Magnetization curves of an Ising model on the stretched triangular lattice, with J₁, J₂ and J₄

The infinite stretched triangular lattice consists of the integer points (x, y) with x + y even, with metric R² = x² + 5y². Each site has a spin σ = ±1, and H = Σ J σᵢσⱼ, counting each pair once, with couplings labelled by symmetry class.

class | R² | example | pairs per site
1 | 4 | (0,0) to (2,0) | 1
2 | 6 | (0,0) to (1,1) | 2
4 | 16 | (0,0) to (4,0) | 1

Bound the least energy per site E₀ at each magnetization M from 0 to 1, for (J₁, J₂, J₄) = (20, 18, 7), (4, 3, −1) and (10, 11, −11).

With spatial averages M = ⟨σ⟩ and C = ⟨σᵢσⱼ⟩, the energy per site is E = J₁C₁ + 2J₂C₂ + J₄C₄. An inequality that holds in every state of a small cluster can be averaged over all the cluster's symmetry images. That makes it a linear constraint on these moments in any configuration, periodic or not. Below, a, b, c, … are the values on a cluster's sites, in order, and brackets give the classes of their pairs. Coexisting domains of two structures attain the chord between their points (M, E). Kanamori's method proves a chord to be E₀ by writing E minus the chord as a sum of nonnegative terms.

For (20, 18, 7), E = 20C₁ + 36C₂ + 7C₄. A search of periodic cells suggests these structures, with moments (M, C₁, C₂, C₄):
I: σ = −1 only where 3x − y ≡ 0, 2 mod 8 (4-site cell); (0, 0, −1/2, −1); E = −25
II: σ = −1 only where x ≡ 0 mod 3 (3-site cell); (1/3, −1/3, −1/3, −1/3); E = −21
III: σ = +1 everywhere; (1, 1, 1, 1); E = 63

On the pair a (0,0), b (4,0) [in class 4], L₁ = ⟨(1−a)(1−b)⟩ = 1 − 2M + C₄ ≥ 0.
On the triangle a (0,0), b (2,0), c (1,1) [ab in class 1; ac, bc in 2], ⟨(a+b+c)²⟩ = 3 + 2C₁ + 4C₂ ≥ 1, as the sum is odd, so L₂ = 1 + C₁ + 2C₂ ≥ 0.
On (−2,0), (0,0), (2,0) [ab, bc in 1; ac in 4], (a+b+c)² ≥ 1 gives L₃ = 1 + 2C₁ + C₄ ≥ 0.
Chord I–II is exact, as E − (12M − 25) = 6L₁ + 18L₂ + L₃ ≥ 0.
On (0,0), (1,1) [in class 2], L₄ = ⟨(1−a)(1−b)⟩ = 1 − 2M + C₂ ≥ 0.
On (0,0), (2,0) [in class 1], L₅ = ⟨(1−a)(1−b)⟩ = 1 − 2M + C₁ ≥ 0.
Chord II–III is exact, as E − (126M − 63) = 7L₁ + 36L₄ + 20L₅ ≥ 0.

So in a field, with energy E − hM, M = 0 for 0 < h < 12, M = 1/3 for 12 < h < 126 and M = 1 for h > 126. A linear program at fixed M also bounds E₀, starting from the range that the one-site moment leaves each term alone (Fréchet's inequalities). The table gives its bound at the M of I and II as larger clusters are admitted, and the worst gap there, relative to the 28 by which II beats a random arrangement with the same M, which has E = 7.

M | 0 | 1/3 | gap
each term alone (Fréchet) | −63 | −21 | 136%
plus L on ≤ 3 sites | −25 | −21 | 0

For (4, 3, −1), E = 4C₁ + 6C₂ − C₄. The candidates are:
IV: σ = −1 only where x − y ≡ 0 mod 4 (2-site cell); (0, −1, 0, 1); E = −5
II: M = 1/3, E = −3
V: σ = −1 only at (0,0), with periods (4,0), (2,2) (4-site cell); (1/2, 0, 0, 1); E = −1
III: M = 1, E = 9

On a (−2,0), b (0,0), c (2,0), d (−1,1), e (1,1), add these lines, whose means follow the arrows:
  −(a + c) − 2(b + d + e) → −8M
  2de + ab + bc → 4C₁
  2(ad + bd + be + ce) → 8C₂
  −2ac → −2C₄
Over 2⁵ states the least sum is −6, so L₆ = 3 − 4M + 2C₁ + 4C₂ − C₄ ≥ 0.
Chord IV–II is exact, as E − (6M − 5) = (1/2)L₃ + (3/2)L₆ ≥ 0.
Chord II–V is exact, as E − (12M − 7) = 2L₄ + 2L₅ + L₆ ≥ 0.
Chord V–III is exact, as E − (20M − 11) = 6L₄ + 4L₅ + (1 − C₄) ≥ 0.
So M = 0 for 0 < h < 6, M = 1/3 for 6 < h < 12, M = 1/2 for 12 < h < 20 and M = 1 for h > 20.

For (10, 11, −11), E = 10C₁ + 22C₂ − 11C₄. The candidates are:
VI: σ = −1 only where x ≡ 0 mod 2 (2-site cell); (0, 1, −1, 1); E = −23
V: M = 1/2, E = −11
III: M = 1, E = 21

Chord VI–V is exact, as E − (24M − 23) = 2L₄ + 5L₆ + 6(1 − C₄) ≥ 0.
Chord V–III is exact, as E − (64M − 43) = 22L₄ + 10L₅ + 11(1 − C₄) ≥ 0.
So M = 0 for 0 < h < 24, M = 1/2 for 24 < h < 64 and M = 1 for h > 64.

The searches whose results were kept took 0.02 s, with candidate clusters and inequalities already listed.